Quantum Max Cut on a graph with 8 vertices and 11 edges

On 8 qubits, hᵢⱼ = (1 − SWAPᵢⱼ)/2 projects on a singlet. Bound the top eigenvalue λ of Σ hᵢⱼ over the 11 edges 1–2, 1–6, 2–3, 2–4, 2–8, 3–4, 4–5, 4–6, 5–6, 6–7, 7–8.

Bounds are rounded outwards (lower ones down, upper ones up). Percentages come from the printed bounds, and the share of λ that the matching achieves is rounded down.

Any state's score bounds λ from below. A maximum cut, {1,3,4,5,7,8} | {2,6}, misses 3–4, 4–5, 7–8, and scores 8/2 as a product state. Singlets on the matching 1–6, 2–3, 4–5, 7–8 leave 1/4 on the other edges, and score 4 + 7/4 = 5.75.

From above, a star of d edges has Σh ≤ (d+1)/2, so the positive parts of 2⟨h⟩ − 1 form a fractional matching. Its dual, yᵢ + yⱼ ≥ 1 with y = 1/2 on every vertex, gives λ ≤ (11 + 4)/2 = 7.5.

Squares of Hermitian operators are nonnegative, and expand by h² = h and {hᵢⱼ, hᵢₖ} = (hᵢⱼ + hᵢₖ − hⱼₖ)/2. Images are under (2 6)(3 5)(7 8).
  (3 − 2(h₁₂ + h₁₆))² = 9 − 6(h₁₂ + h₁₆) − 2h₂₆, weight 1
  (3 − 2(h₁₂ + h₂₈))² = 9 − 6(h₁₂ + h₂₈) − 2h₁₈, weight 1, 2 images
  (3 − 2(h₂₈ + h₇₈))² = 9 − 6(h₂₈ + h₇₈) − 2h₂₇, weight 1, 2 images
  (3 − 2(h₂₃ + h₂₄ + h₃₄))² = 9 − 6(h₂₃ + h₂₄ + h₃₄), weight 2, 2 images
The weighted sum is ≥ 0, with constant 9 + 2×9 + 2×9 + 2×2×9 = 81. Dropping non-edges, each coefficient of −h should reach 12:
  1–2, 1–6: 2×6 = 12
  2–3, 5–6: 2×6 = 12
  2–4, 4–6: 2×6 = 12
  2–8, 6–7: 2×6 = 12
  3–4, 4–5: 2×6 = 12
  7–8: 2×6 = 12
So λ ≤ 81/12 = 6.75.

Diagonalization certifies 6.05836 ≤ λ ≤ 6.05837. Measured from the lower end, the stars are 24% off and these squares 11%. At level k of a hierarchy, a semidefinite program finds the best sum of squares of degree-k polynomials in Paulis or swaps:
  Pauli level 1 (16 moments): λ ≤ 8.0339, 33% off
  swap level 1 (127 moments): λ ≤ 6.2249, 2.7% off
  Pauli level 2 (127 moments, 0.1 s): λ ≤ 6.1081, 0.82% off
  swap level 1 plus products of two edges (278 moments, 0.2 s): λ ≤ 6.05837, <0.001% off

Uncertified ⟨h⟩ at swap level 1 (in brackets, the top eigenstate), for one edge of each symmetry class: 0.66 (0.70) on 1–2, 0.52 (0.64) on 2–3, 0.33 (0.12) on 2–4, 0.58 (0.37) on 2–8, 0.65 (0.72) on 3–4, 0.75 (0.95) on 7–8. The relaxation puts 4.095 on the 10 pairs within {1,2,6,7,8}, where a total spin ≥ 1/2 allows (5 − 1)(5 + 3)/8 = 4. That constraint alone gives 6.1670, closing 35% of the gap. Summed before rounding, the relaxation puts 3.235 on 1–2, 1–6, 2–8, 6–7, 7–8, whose top eigenvalue is ≈ 3.118. That constraint alone gives 6.1181, closing 64% of the gap.

Total spin 4 scores 0. For each lower total spin S, the top eigenvalue, and its bound from swap level 1 with ⟨hS²⟩ = S(S+1)⟨h⟩ imposed:
  S = 3, irrep [7,1], dimension 8 − 1 = 7: x/2 ≈ 2.914, where x⁴ − 13x³ + 56x² − 91x + 48 = 0; bound 2.914
  S = 2, irrep [6,2], dimension 28 − 8 = 20: 5.071; bound 5.119
  S = 1, irrep [5,3], dimension 56 − 28 = 28: 5.812; bound 6.022
  S = 0, irrep [4,4], dimension 70 − 56 = 14: 6.058; bound 6.113
Only S = 0 has a bound reaching λ.

By the printed squares alone, the matching achieves 5.75/6.75 ≥ 85.1% of λ.